Weighted clusters for the spin-1 Heisenberg model on the trellis lattice with centred triangles, J = (1, 0.2, 0.4, 0.2, 0.8)

Spins 1 sit on the infinite trellis lattice with centred triangles. Its 2D cell has four sites (A1, A2, B1, B2), and A1(1,0) is A1 shifted by (1,0) cells. Each cell's eleven bonds form five symmetry classes:
class 1, J₁ = 1: A1–A1(1,0), A2–A2(1,0) (making chains)
class 2, J₂ = 0.2: A1–A2, A1–A2(1,0) (making chains)
class 3, J₃ = 0.4: A1–A2(0,1) (making dimers)
class 4, J₄ = 0.2: A1–B1, A2–B2 (spokes, making dimers)
class 5, J₅ = 0.8: A1–B2, A1–B2(1,0), A2–B1, A2–B1(−1,0) (spokes, making chains)
H = Σ J Sᵢ·Sⱼ counts each bond once, with ħ = 1. Bound the ground-state energy per site, e.

Bounds are rounded outwards (lower ones down, upper ones up). Unless stated otherwise, gaps and percentages come from the printed numbers.

Let c₁, c₂, c₃, c₄, c₅ be the means of ⟨S·S⟩ over each class. Then e = 0.5 c₁ + 0.1 c₂ + 0.1 c₃ + 0.1 c₄ + 0.8 c₅. Adding angular momenta shows c₃ ≥ −2 on a bond, 2c₁ + c₃ + c₄ ≥ −5 on a four-arm star (A1, B1, A1(1,0), A1(−1,0), A2(0,1)), c₁ + 2c₅ ≥ −3 on a triangle (A1, B2, A1(−1,0)) and c₁ + 2c₂ + c₄ + 2c₅ ≥ −4 on a tetrahedron (A1, A2, B2, A1(−1,0)). Multiplying by 0.05, 0.05, 0.35 and 0.05 and summing gives e ≥ −1.6000.

Any state bounds e from above. These repeat a unit along the given cell vectors, perhaps with commuting or disjoint gates on top, so that interval arithmetic can evaluate them on the infinite lattice.
optimized unit | repeated by | e ≤
20 unentangled spins | (4,−1) (1,1) | −0.8151
20 spins with 55 commuting gates exp(−iθSᶻSᶻ), one a bond, in local axes | (4,−1) (1,1) | −0.9807
two 10-site clusters | (4,−1) (1,1) | −0.9865
two 10-site clusters joined by two 3-site gates | (4,−1) (1,1) | −1.0150

For Anderson's cluster bound, spread one cell's total couplings, 2 for c₁, 0.4 for c₂, 0.4 for c₃, 0.4 for c₄ and 3.2 for c₅, over the matching terms in a cluster, to make an operator W. Averaged over its symmetry copies, ⟨W⟩ = 4e in the ground state, so e ≥ λ/4 for its lowest eigenvalue λ. The weights can be tuned, and other terms added with weights that cancel over equivalent places, since neither changes that average. These are five of 33 clusters tried with tuned weights, each the best trade-off of bound and simplicity in its size range, except IV, picked as a weaker contrast:
I, a class-3 bond with four of its 14 neighbours: A1, A2(0,1), B1(−1,1), A2(−1,1), A1(−1,1), B2(0,1)
II, a class-5 bond with five of its seven neighbours: A1, B2, A2, A1(−1,0), A2(1,0), B2(1,0), A2(0,1)
III, A1 with seven of its eight neighbours: A1, A2(0,1), A2, A2(1,0), B2, B2(1,0), A1(1,0), A1(−1,0)
IV, a class-3 bond with six of its 14 neighbours: A1, A2(0,1), B1, B2(0,1), A2, A1(0,1), A2(1,0), A1(−1,1)
V, A1 with its eight neighbours and one further site: A1, B1, A2(0,1), B2(0,1), A2, A2(1,0), B2, B2(1,0), A1(1,0), A1(−1,0)

The table has certified lower bounds on e, with the number of free weights in brackets. The gap is from a row's best bound to the best trial state's energy, relative to that energy's magnitude, 1.0150.
cluster | sites | bonds by class | equal weights | tuned weights | added pair terms | added four-site terms | gap | seconds
I | 6 | 1+2+1+2+3 | −1.6541 | −1.3457 (4) | −1.3350 (8) | −1.3349 (9) | 32% | 0.3
II | 7 | 2+3+1+2+3 | −1.6338 | −1.3333 (6) | −1.2702 (18) | −1.2607 (39) | 24% | 1
III | 8 | 3+4+1+2+4 | −1.3912 | −1.1797 (3) | −1.1612 (6) | −1.1604 (7) | 14% | 1
IV | 8 | 2+4+1+2+4 | −1.5063 | none free | none free | none free | 48% | 0.1
V | 10 | 3+4+1+4+6 | −1.2882 | −1.1546 (6) | −1.1097 (16) | not run | 9.3% | 31
On V, tuned weights close 49% of the gap from −1.2882 and added pair terms 16%. The 7 sites of II beat the 8 of IV by 0.2456.

Number the sites of V from 1 to 10. Each row's terms share its weight evenly.
for | terms | equal weight | mean in a ground state of that W | tuned weight
c₁ | 1–9, 1–10 | 4/3 | −0.907 | 1.94
c₁ | 5–6 | 2/3 | −1.005 | 0.06
c₂ | 1–5, 1–6 | 0.2 | 0.124 | 0.33
c₂ | 5–10, 6–9 | 0.2 | −0.088 | 0.07
c₃ | 1–3 | 0.4 | −1.104 | 0.4
c₄ | 1–2 | 0.1 | −0.259 | 0.25
c₄ | 3–4 | 0.1 | −1.587 | 0
c₄ | 5–7, 6–8 | 0.2 | −0.174 | 0.15
c₅ | 1–7, 1–8 | 16/15 | −0.468 | 1.91
c₅ | 2–5, 2–6 | 16/15 | −0.978 | 0.2
c₅ | 7–10, 8–9 | 16/15 | −1.009 | 1.09
Equal weights let c₅ be −1.009 on 7–10 but −0.468 on the equivalent 1–7. Tuning gives these two terms the weights 0.55 and 0.96, and both means become −0.741 in a mixture of the tuned W's lowest states. For total Sᶻ = 2, 3, 4, 5, 6, W's lowest levels are −4.6187, −4.6187, −4.6187, −4.5819, −4.4672, and no other sector goes below the least of them. With these rounded weights, interval Cholesky factorization proves W ≥ −4.6188, so e ≥ −1.1547. The table's −1.1546 comes from a separate certificate, with the weights tuned to seven decimals.

That optimum still tells apart operators that the lattice makes equivalent. Added terms equalize the sets (a), (b) and (c) in turn, each the best of up to four tried, using four of the ten further free weights.
set | added terms | mean just before its turn | weight
(a) | (S·S)² on 1–7, 1–8 | 1.510 | 0.355
(a) | (S·S)² on 2–5, 2–6 | 1.263 | 0
(a) | (S·S)² on 7–10, 8–9 | 1.010 | −0.355
(b) | S·S on 1–4 | 0.522 | −0.051
(b) | S·S on 2–3 | 0.806 | 0.051
(c) | S·S on 2–9, 2–10 | 0.411 | 0.067
(c) | S·S on 5–8, 6–7 | 0.247 | −0.067
The eleven earlier weights are now 1.955, 0.045, 0.288, 0.112, 0.4, 0.345, −0.033, 0.088, 2.086, 0.186, 0.928. With this rounding, W ≥ −4.4416, so e ≥ −1.1104, a gain of 0.0443. With unrounded weights, the three steps bring 93%, 4% and 3% of the gain. The table's −1.1097 comes from a separate certificate, with all 16 free weights tuned to seven decimals.

The best lower bound is the table's entry for V with added pair terms, whose certificate isn't printed. So −1.1097 ≤ e ≤ −1.0150, which is 0.1999 to 0.2946 below the unentangled state's −0.8151. Diagonalizing 12 sites with periods (2,−1) (1,1) gives an uncertified −1.0721.
uncertified mean | optimum of cluster V | best trial state | difference × coefficient in e
c₁ | −0.8598 | −0.8689 | −0.0046
c₂ | 0.1283 | 0.1684 | 0.0040
c₃ | −0.9615 | −0.5857 | 0.0376
c₄ | −0.7365 | −0.5625 | 0.0174
c₅ | −0.6534 | −0.6033 | 0.0401
The last column adds up to 0.0945, which differs from cluster V's gap of 0.0947 owing to rounding.

Retuning cluster III, without added terms, at other values of J₃ gives these bounds, beside some of its uncertified means:
J₃ | e ≥ | c₃
−0.2 | −1.1454 | 0.87
0 | −1.1068 | 0.20
0.2 | −1.1358 | −0.76
0.6 | −1.2329 | −1.14
0.8 | −1.2928 | −1.25
1.2 | −1.4264 | −1.41
Used as a trial state at another J₃, the original ground state has energy e + (0.25 c₃)(J₃ − 0.4), which can't be below that row's bound. Since e ≤ −1.0150, J₃ = −0.2 gives c₃ ≤ (−1.1454 + 1.0150)/(−0.15) ≤ 0.870.